Building the Kantorovich potential of three electrons on 9 sites of a face-centred cubic lattice

A finite lattice model has three electrons, at most two per site. With coordinates in units of 1/√2, the sites are A (2,1,0), B (0,0,1), C (2,0,1), D (1,1,1), E (3,1,1), F (2,2,1), G (3,3,1), H (2,1,2), J (3,2,2). The softened Coulomb pair energy 240/(r + 2) is rounded to w = 80, 70, 64, 60, 57, 52, 48 at squared distances r² = 1, 2, 3, 4, 5, 7, 9. A pair on one site has w = 120. The mean occupations are ρ = A 0.1, B 0.2, C 0.2, D 0.4, E 0.5, F 0.5, G 0.4, H 0.5, J 0.2. A plan is a mixture of configurations (lists of occupied sites) with these means, and V is the least mean repulsion of any plan. No quantum state with these occupations has less.

The pair energies are
    A   B   C   D   E   F   G   H   J
A 120  64  80  80  80  80  64  70  64
B     120  70  80  57  60  48  64  52
C         120  80  80  70  57  80  64
D             120  70  80  60  80  64
E                 120  80  70  80  80
F                     120  80  80  80
G                         120  64  80
H                             120  80
J                                 120

Given any potential u on the sites, call a configuration's repulsion minus its sum of u its net energy. If c is the lowest of the 156 net energies, averaging gives V ≥ c + Σ u_i ρ_i. Start from the Hartree potential Σ_j w_ij ρ_j, rounded: u = A 226, B 197, C 229, D 240, E 247, F 254, G 222, H 249, J 231. The lowest is DEF, with c = 230 − 240 − 247 − 254 = −511, so V ≥ −511 + 713.8 = 202.8.

If every lowest configuration has at most k electrons in a set S, but ρ(S) > k, raising u on S by δ gains δ(ρ(S) − k), until a fuller configuration ties. Each step scans many sets for an S with a large gain. It lists the configurations that are lowest, then one that ties with them soonest and its present net energy.
1. S = ABC has ρ = 0.5 but gets none from DEF. CFH has 1 there, at 230 − 229 − 254 − 249 = −502, so δ = 9. Now u = (235, 206, 238, 240, 247, 254, 222, 249, 231), c = −511, V ≥ 207.3.
2. S = BDGHJ has ρ = 1.7 but gets 1 from CFH, DEF. DEG has 2 there, at 200 − 240 − 247 − 222 = −509, so δ = 2. Now u = (235, 208, 238, 242, 247, 254, 224, 251, 233), c = −513, V ≥ 208.7.
3. S = ABJ has ρ = 0.5 but gets none from CFH, DEF, DEG, DGH. AGH has 1 there, at 198 − 235 − 224 − 251 = −512, so δ = 1. Now u = (236, 209, 238, 242, 247, 254, 224, 251, 234), c = −513, V ≥ 209.2.
4. S = ABCDEHJ has ρ = 2.1 but gets 2 from AGH, BEF, CFH, DEF, DEG, DGH. DEH has 3 there, at 230 − 242 − 247 − 251 = −510, so δ = 3. Now u = (239, 212, 241, 245, 250, 254, 224, 254, 237), c = −519, V ≥ 209.5.
5. S = J has ρ = 0.2 but gets none from AGH, BEF, CFH, DEF, DEG, DEH, DGH. CFJ has 1 there, at 214 − 241 − 254 − 237 = −518, so δ = 1. Now u = (239, 212, 241, 245, 250, 254, 224, 254, 238), c = −519, V ≥ 209.7.
6. S = EFGHJ has ρ = 2.1 but gets 2 from AGH, BEF, CFH, CFJ, DEF, DEG, DEH, DEJ, DGH. EFH has 3 there, at 240 − 250 − 254 − 254 = −518, so δ = 1. Now u = (239, 212, 241, 245, 251, 255, 225, 255, 239), c = −521, V ≥ 209.8.

The lowest configurations can now be mixed into ρ, and such a plan attains the bound:
probability | configuration | repulsion | sum of u
0.2 | BEF | 57 + 60 + 80 = 197 | 718
0.2 | CFJ | 70 + 64 + 80 = 214 | 735
0.2 | DGH | 60 + 80 + 64 = 204 | 725
0.1 | AGH | 64 + 70 + 64 = 198 | 719
0.1 | DEG | 70 + 60 + 70 = 200 | 721
0.1 | DEH | 70 + 80 + 80 = 230 | 751
0.1 | EFH | 80 + 80 + 80 = 240 | 761
Hence V = 0.2·197 + 0.2·214 + 0.2·204 + 0.1·198 + 0.1·200 + 0.1·230 + 0.1·240 = 209.8, which is 147.28 below the mean field, ½Σ_ij w_ij ρ_i ρ_j = 357.08. Relative to that 147.28, the gap was 4.8% initially, 1.7% after step 1, 0.41% after step 3 and 0.068% after step 5.